Ground state of 5 logarithmic charges on the real line beside 1 fixed charge

5 classical unit charges move on the real line, with the pair energy −ln|x − x′|. Each also has the energy U(x) = x²/2 − 3x − 5 ln|x|, from a displaced harmonic trap and a charge 5 fixed at 0. Find the lowest energy E₀, and how many charges lie on each side of 0.

Bounds, including the cost of any other n, are rounded outwards (lower ones down, upper ones up). Gaps come from the printed bounds.

With the order fixed, and the number n of charges left of 0, every term is convex, so the energy lies above its tangent plane and a stationary point is that sector's minimum. Following Stieltjes, let y = Π(x − x_i). The force on x_i from the other mobile charges is y″/(2y′), and must equal U′ = x − 3 − 5/x. So xy″ + (−2x² + 6x + 10)y′ vanishes at all 5 zeros of y, and is a multiple of y. The leading power fixes the factor as −10x + λ, with λ still free.

Moving −10xy to the left leaves a tridiagonal eigenvalue problem for λ:
1 ↦ 10x
x ↦ 8x² + 6x + 10
x² ↦ 6x³ + 12x² + 22x
x³ ↦ 4x⁴ + 18x³ + 36x²
x⁴ ↦ 2x⁵ + 24x⁴ + 52x³
x⁵ ↦ 30x⁵ + 70x⁴
The leading minors of λ minus this matrix, by the three-term recursion, are
λ
λ² − 6λ − 100
λ³ − 18λ² − 204λ + 1200
λ⁴ − 36λ³ − 96λ² + 6168λ
λ⁵ − 60λ⁴ + 560λ³ + 12216λ² − 105600λ − 249600
λ⁶ − 90λ⁵ + 2220λ⁴ + 456λ³ − 458640λ² + 2054880λ + 7488000

The last has 6 real roots. Each gives a y with a different n, as isolating its zeros in interval arithmetic shows, so every sector is covered. Σx and E use the unrounded zeros.
λ | Σx | zeros | n | E, at least
−12.8 | 21.4 | 2.551, 3.424, 4.251, 5.104, 6.07 | 0 | −54.136962
−2.397 | 16.199 | −1.37, 2.971, 3.916, 4.834, 5.847 | 1 | −46.4913
8.531 | 10.735 | −1.746, −1.028, 3.443, 4.49, 5.575 | 2 | −34.9231
20.009 | 4.996 | −2.043, −1.364, −0.82, 3.997, 5.225 | 3 | −19.4489
32.04 | −1.02 | −2.3, −1.641, −1.12, −0.676, 4.717 | 4 | 0.0452
44.617 | −7.309 | −2.531, −1.886, −1.376, −0.945, −0.571 | 5 | 23.8007
Each sector attains its E, so −54.136962 ≤ E₀ ≤ −54.136961, with n = 0. Any other n costs at least 7.6 more. For n = 0, y ≈ x⁵ − 21.40x⁴ + 179.4x³ − 735.4x² + 1472x − 1150.

Cluster bounds, for comparison. Averaging over all subsets of m charges, E is 20/(m(m − 1)) times the mean energy of a subset in the weaker field tU, with t = (m − 1)/4. The same equation gives a subset's minimum. The last column is the gap per pair, relative to the unit coupling.
m | t | best positions | minimum | factor | lower bound | gap
2 | 1/4 | 3.036, 5.518 | −5.88956 | 10 | −58.896 | 48%
3 | 1/2 | 2.779, 4.251, 5.807 | −16.88414 | 10/3 | −56.281 | 21%
4 | 3/4 | 2.641, 3.724, 4.788, 5.966 | −32.97886 | 5/3 | −54.965 | 8.3%